Thermal magnetization of the spin-½ transverse-field Ising ferromagnet on the orthogonal-dimer chain at T = 3

The infinite orthogonal-dimer chain has sites A, B, C and D in each cell (x). The bonds are A–B, A–C, A–D(−1), B–C, B–D, C–D and their translates, where a bare letter means cell 0. Each site has Pauli matrices X, Y, Z, and H is the sum of −XᵢXⱼ over bonds and −2 Zᵢ over sites. Bound ⟨Z₁⟩, where spin 1 is on A, in any equilibrium state at temperature T = 3 that has all of H's symmetries.

Bounds are rounded outwards (lower ones down, upper ones up), unless marked "about". Gaps come from the printed numbers.

In equilibrium no local operator a can lower the free energy, which gives the energy–entropy balance ⟨a†[H,a]⟩/T ≥ ⟨a†a⟩ ln(⟨a†a⟩/⟨aa†⟩). The right side is convex, and so at least its tangent (1 + t)⟨a†a⟩ − c⟨aa†⟩ whenever c ≥ eᵗ.

Number the nearby sites 2 = B, 3 = C, 4 = D(−1), 5 = D. Then [H, X₁] = −4iY₁ and [H, Z₁] = 2iY₁X₂ + 2iY₁X₃ + 2iY₁X₄, and so on. Symmetry, with complex conjugation, reduces the averages needed below to m₁ = ⟨Z₁⟩, m₂ = ⟨X₁X₂⟩ and m₃ = ⟨X₁X₄⟩. Each inequality is scaled to whole numbers.

For a lower bound:
a = X₁ + iY₁ has ⟨a†a⟩ = 2 − 2m₁, ⟨aa†⟩ = 2 + 2m₁ and ⟨a†[H,a]⟩ = −8 + 8m₁ + 4m₂ + 2m₃, and with t = −1/8, c = 23/26 gives −413 + 965m₁ + 208m₂ + 104m₃ ≥ 0.
As no m exceeds 1 in size, m₁ ≥ 101/965, about 0.105.

For an upper bound:
a = X₁ − iY₁ has ⟨a†a⟩ = 2 + 2m₁, ⟨aa†⟩ = 2 − 2m₁ and ⟨a†[H,a]⟩ = 8 + 8m₁ + 4m₂ + 2m₃, and with t = 2, c = 15/2 gives 35 − 55m₁ + 4m₂ + 2m₃ ≥ 0.
As no m exceeds 1 in size, m₁ ≤ 41/55, about 0.745.

Imposing this for every a on k connected sites, at 12 equally spaced t up to ±2.2, with stationarity and positive density matrices on k + 1 sites, is a semidefinite program. Gaps are relative to a 14-site cluster's uncertified 0.53.
k | shapes of k sites | unknown averages | m₁ ≥ | m₁ ≤ | gap | time
1 | 2 | 11 | 0.258 | 0.699 | 83% | 0.1 s
2 | 3 | 34 | 0.387 | 0.620 | 44% | 0.4 s
3 | 3 | 154 | 0.435 | 0.595 | 30% | 4 s

At k = 3, the range is [−0.971, 0.971] without the balance inequalities, [0.434, 0.896] with only the negative t, [0.316, 0.596] with only the positive t, and [0.431, 0.601] with four t up to ±1.8. Leaving out stationarity gives [0.401, 0.612]. At other temperatures, with the t spaced to suit, it is [0.156, 0.171] at T = 12, [0.281, 0.337] at T = 6, [0.556, 0.836] at T = 3/2 and [0.628, 0.894] at T = 3/4.